Four electrons on a sphere

Four electrons move on a continuous sphere of radius R = 1.5 bohr. In units of R and ħ²/mR², and with angular momenta l, H = Σ½lᵢ² + ΣV over six pairs, with V = 1.5/r along the chord r. E is the lowest level of symmetry ¹D°.

Bounds are rounded outwards (lower ones down, upper ones up); a tiny safety margin can shift even round values. Gaps come from the printed numbers.

Shells l = 0, 1, 2, 3, … have energies 0, 1, 3, 6, … This symmetry first occurs in the configuration sp³, and has 1, 1, 2, 3, 2, 1, 4, … multiplets at kinetic energies 3, 4, 6, 7, 8, 9, 10, … So r ≤ 2 gives E ≥ 3 + 6 × 0.75 = 7.5.

In Legendre polynomials 1/r = ΣPₖ and r = 4/3 − (4/5)P₁ − (4/21)P₂ − … By exchange symmetry and angular momentum J, that state and the first of some other symmetries have these numbers of pairs.
pair | J | ⟨1/r⟩ = ⟨P₀⟩ + ⟨P₁⟩ + … | ⟨r⟩ | ¹D° | ³D° | ³P° | ¹P°
sp, antisymmetric | 1 | 1 − 1/3 = 2/3 | 8/5 | 3/2 | 5/2 | 5/2 | 3/2
sp, symmetric | 1 | 1 + 1/3 = 4/3 | 16/15 | 3/2 | 1/2 | 1/2 | 3/2
p², antisymmetric | 1 | 1 + 0 − 1/5 = 4/5 | 48/35 | 3/2 | 3/2 | 3/2 | 3/2
p², symmetric | 0 | 1 + 0 + 2/5 = 7/5 | 44/35 | 0 | 0 | 2/3 | 2/3
p², symmetric | 2 | 1 + 0 + 1/25 = 26/25 | 232/175 | 3/2 | 3/2 | 5/6 | 5/6
For ¹D°, first order is 3 + 1.5 × (1.0000 + 2.0000 + 1.2000 + 1.5600), so E ≤ 11.641. Bazley's V ≥ Π(ΠV⁻¹Π)⁻¹Π, with Π projecting on this configuration, puts 1/⟨r⟩ for ⟨1/r⟩, giving 3 + 1.5 × (0.9375 + 1.4063 + 1.0938 + 1.1315) ≈ 9.854, but the untouched levels start at 4, so only that much is proved.

Projecting V + c on all products under a kinetic cut leaves the others above cut − 6c. For example 1/(V + 3) ≈ 0.234 − 0.0531P₁ − 0.0339P₂ − 0.0236P₃ − … Against Rayleigh–Ritz there, relative to the Coulomb shift 7.48:
cut | multiplets | c | lower | upper | gap | time
7 | 4 | 0 | 7.000 | 10.696 | 49% | 30 ms
11 | 14 | 0 | 10.256 | 10.558 | 4.0% | 90 ms
16 | 40 | 0.9 | 10.368 | 10.500 | 1.8% | 0.26 s
22 | 96 | 1.9 | 10.402 | 10.482 | 1.1% | 0.78 s
29 | 204 | 3 | 10.419 | 10.475 | 0.75% | 4.6 s
At the last cut c = 0 would give 10.399. Altogether 10.419 ≤ E ≤ 10.475. In the trial state's main configurations, the projected (and trial) state has weight 0.598 (0.557) in sp³, 0.315 (0.342) in s²pd, 0.064 (0.073) in p³d, 0.011 (0.013) in spd² and 0.005 (0.005) in sp²f, and its pairs average P₁ ≈ −0.164 (−0.170), P₂ ≈ −0.086 (−0.091) and P₃ ≈ 0.011 (0.010).

The same method encloses those other symmetries' lowest levels.
symmetry | first in | first order | lowest level | against E
³D° | sp³ | 3 + 1.5 × (1.6667 + 0.6667 + 1.2000 + 1.5600) ≈ 10.640 | [9.950, 10.016] | 0.403 to 0.525 below
³P° | sp³ | 3 + 1.5 × (1.6667 + 0.6667 + 1.2000 + 0.9333 + 0.8667) ≈ 11.000 | [10.22, 10.36] | 0.059 to 0.255 below
¹P° | sp³ | 3 + 1.5 × (1.0000 + 2.0000 + 1.2000 + 0.9333 + 0.8667) ≈ 12.000 | [10.89, 11.08] | 0.415 to 0.661 above